Boundary terms in a cluster bound for the ionic t–V model on a chain with triangles, pentagons and five sites per cell at n = 1/2

Spinless fermions move on an infinite one-dimensional lattice with sites A, B, C, D and E in each cell. Each cell's bonds, with the far end's cell offset in brackets, are of four types:
  α: A–D, B–D, B–E(1), E–A(1)
  β: C–D, C–E
  γ: D–E
  δ: C–C(1)
Coordination numbers are 2 for A and B, and 4 for C, D and E.

  H = Σ_bonds [−t T_ij + V q_i q_j] + Σ_sites ε q_i,

with T_ij = c†_i c_j + h.c. and q_i = n_i − ½. Here t = 1 and V = 2; ε = −0.5 on A and B; ε = 0.5 on C, D and E. There are n = 1/2 fermions per site, or 5/2 per cell, and e is the ground-state energy per site.

Take the cluster B0 C0 D0 C1 D1 E1 A2 C2 D2, with sites numbered 1 to 9 in that order. Sites are named by position, so B1 is site B of cell 1. Which equalities between the means of equivalent operators raise its lower bound on e most, starting from equal weights?

Bounds are rounded outwards (lower ones down, upper ones up), and a tiny safety margin can shift even round values. Gaps and percentages come from the printed numbers.

Averaging a ground state over the lattice's symmetries keeps its energy and gives equivalent terms equal means. The equivalent sites are A ~ B and D ~ E. So if a cluster operator h has the same total coefficient, for each type of term, as one cell of H − μ Σ q_i, then 5e = ⟨h⟩, which is at least the lowest level λ of h over all sectors of particle number. Each bound has its own best μ, and a cluster's means refer to a mixture of the lowest states of h with the right density. The cluster has the bonds α 13 16 67 79, β 23 45 46 89, γ 56, δ 24 48. Equal weights give
  h = −(T_13 + T_16 + T_56 + T_67 + T_79) − 0.5(T_23 + T_24 + T_45 + T_46 + T_48 + T_89) + 2(q_1 q_3 + q_1 q_6 + q_5 q_6 + q_6 q_7 + q_7 q_9) + (q_2 q_3 + q_2 q_4 + q_4 q_5 + q_4 q_6 + q_4 q_8 + q_8 q_9) − 0.5(q_1 + q_7) + (1/6)(q_2 + q_4 + q_8) + 0.25(q_3 + q_5 + q_6 + q_9) − μ[(q_1 + q_7) + (1/3)(q_2 + q_4 + q_8) + 0.5(q_3 + q_5 + q_6 + q_9)],
and e ≥ −1.2934 at μ ≈ −0.36. The largest sector has 126 states. Some of the means that should agree are (uncertified)
  q_2 −0.094, q_4 0.014;
  q_3 −0.096, q_5 −0.013, q_6 −0.072;
  T_13 0.807, T_16 0.374;
  q_1 q_3 −0.205, q_1 q_6 −0.093;
  T_23 0.358, T_45 0.435, T_46 0.172;
  q_2 q_3 −0.070, q_4 q_5 −0.081, q_4 q_6 0.014.

Upper bounds come from trial states. Uncorrelated sites, filled at random so as to minimize just the on-site terms, have energy −13/45. A Hartree–Fock state in a doubled cell (densities that differ by up to 0.53 on equivalent sites) gives e ≤ −1.0207. Matrix-product states of bond dimension 16, 40 and 100 give e ≤ −1.0419, −1.0501 and −1.0533. A gap is the distance from a lower bound to −1.0533, relative to the energy −13/45 + 1.0533 ≈ 0.7644 gained over the uncorrelated sites.

If operators F and G are equivalent in the lattice, a multiple of F − G may be added to h, and the best one forces ⟨F⟩ = ⟨G⟩. Below, operators are averaged over the permutations generated by (1 7)(2 8)(3 9). For the five types of operator whose means disagree most, among simple ones on up to three orbitals, imposing just the most violated relation gives
  T_13 − T_16, with mean 0.433: e ≥ −1.2401;
  T_45 − T_46, with mean 0.263: e ≥ −1.2837;
  T_12 − T_14, with mean 0.194: e ≥ −1.2817;
  T_34 − T_26, with mean 0.141: e ≥ −1.2868;
  q_4 T_16 − q_2 T_13, with mean 0.135: e ≥ −1.2877.
Each step below makes such trials and keeps the best, reoptimizing all coefficients. An arrow is a translation, and ~ another symmetry.
step | F | G | their sites | ⟨F⟩, ⟨G⟩ before | both after | lower bound | its rise as a share of the starting gap
1 | T_13 | T_16 | B0 D0 ~ B0 E1 | 0.807, 0.374 | 0.554 | −1.2401 | 22%
2 | q_4 q_6 | q_2 q_3 | C1 E1 ~ C0 D0 | 0.026, −0.150 | −0.027 | −1.2128 | 11%
3 | T_45 | T_46 | C1 D1 ~ C1 E1 | 0.595, 0.163 | 0.275 | −1.1887 | 10%
4 | q_4 T_16 | q_2 T_13 | C1 B0 E1 ~ C0 B0 D0 | 0.079, −0.140 | −0.010 | −1.1782 | 4.4%
5 | q_6 T_13 | q_3 T_16 | E1 B0 D0 ~ D0 B0 E1 | −0.030, −0.134 | −0.045 | −1.1696 | 3.6%
6 | T_23 | T_46 | C0 D0 ~ C1 E1 | 0.419, 0.278 | 0.319 | −1.1642 | 2.2%
7 | T_26 | T_25 | C0 E1 ~ C0 D1 | −0.016, −0.111 | −0.039 | −1.1611 | 1.3%
8 | q_1 q_6 | q_1 q_3 | B0 E1 ~ B0 D0 | −0.132, −0.171 | −0.143 | −1.1489 | 5.1%
9 | q_4 | q_2 | C1 → C0 | −0.010, −0.061 | −0.036 | −1.1465 | 1.0%

At step 8 the largest mismatch, 0.088 between q_6 T_28 and q_5 T_28, would have gained 0.0017, against 0.0122 for the one kept. Steps 4, 5 and 7 bring in operators that h did not contain. Rounded to three decimals, the final certificate, at μ = −0.452, adds to h
  1.506(T_13 − T_16) + 1.609(q_4 q_6 − q_2 q_3) + 0.389(T_45 − T_46) − 0.063(q_4 T_16 − q_2 T_13) + 1.115(q_6 T_13 − q_3 T_16) + 0.685(T_23 − T_46) + 0.282(T_26 − T_25) + 2.745(q_1 q_6 − q_1 q_3) + 0.434(q_4 − q_2).
With 0, 1, 2, … fermions the lowest levels are about 2.62, −4.19, −5.17, −5.733, −5.733, −5.732, −5.29, −4.60, −2.83, 5.38. The proved minimum gives e ≥ −5.7327/5 ≥ −1.1466. A separate certificate, not shown, has less rounded coefficients, and its own minimum over all particle numbers gives −1.1465.

Optimizing the weights of H's terms imposes 9 relations and gives −1.1478. Whole families add to that:
family | more relations | lower bound | share of that gap closed
+ q_k T_ij | 24 | −1.1398 | 8.5%
+ q_i q_j | 3 | −1.1437 | 4.3%
+ T_ij | 3 | −1.1449 | 3.1%
+ q_k q_i q_j | 7 | −1.1455 | 2.4%
+ the families on up to two orbitals together | 6 | −1.1405 | 7.7%
+ the families on up to three orbitals together | 37 | −1.1373 | 11%
The single families' largest mismatches at the optimized weights are q_6 T_28 0.011 against q_5 T_28 −0.081; q_2 q_5 0.060 against q_3 q_4 0.009; T_26 −0.005 against T_25 −0.078; q_3 q_4 q_5 0.021 against q_2 q_3 q_5 −0.0001.
The last row took 0.9 s from a warm start, and the nine chosen relations reach 94% of its gain over their starting point.

The gap 0.0840 of the best bound splits among the terms of H by the difference of their uncertified means:
term | coefficient per site | mean in the bound | in the best trial state | part of the gap
q_i on A and B | −0.2 | 0.12905 | 0.14982 | −0.0042
q_i on C | 0.1 | −0.05249 | −0.02674 | 0.0026
q_i on D and E | 0.2 | −0.10281 | −0.13645 | −0.0067
T_ij on α bonds | −0.8 | 0.55361 | 0.50421 | 0.0395
q_i q_j on α bonds | 1.6 | −0.14086 | −0.13080 | 0.0161
T_ij on β bonds | −0.4 | 0.30703 | 0.32313 | −0.0064
q_i q_j on β bonds | 0.8 | −0.03960 | −0.04443 | −0.0039
T_ij on γ bonds | −0.2 | 0.34478 | 0.32407 | 0.0041
q_i q_j on γ bonds | 0.4 | −0.06542 | −0.04142 | 0.0096
T_ij on δ bonds | −0.2 | 0.59112 | 0.47480 | 0.0233
q_i q_j on δ bonds | 0.4 | −0.12388 | −0.09918 | 0.0099
These approximate parts add up to 0.0839.

Result: −1.1373 ≤ e ≤ −1.0533, a gap of 11%. The lower bound comes from adding the families on up to three orbitals together, by a separate certificate that is not shown. The best mean-field energy found, −1.0207, is too high by 0.0326 to 0.1166.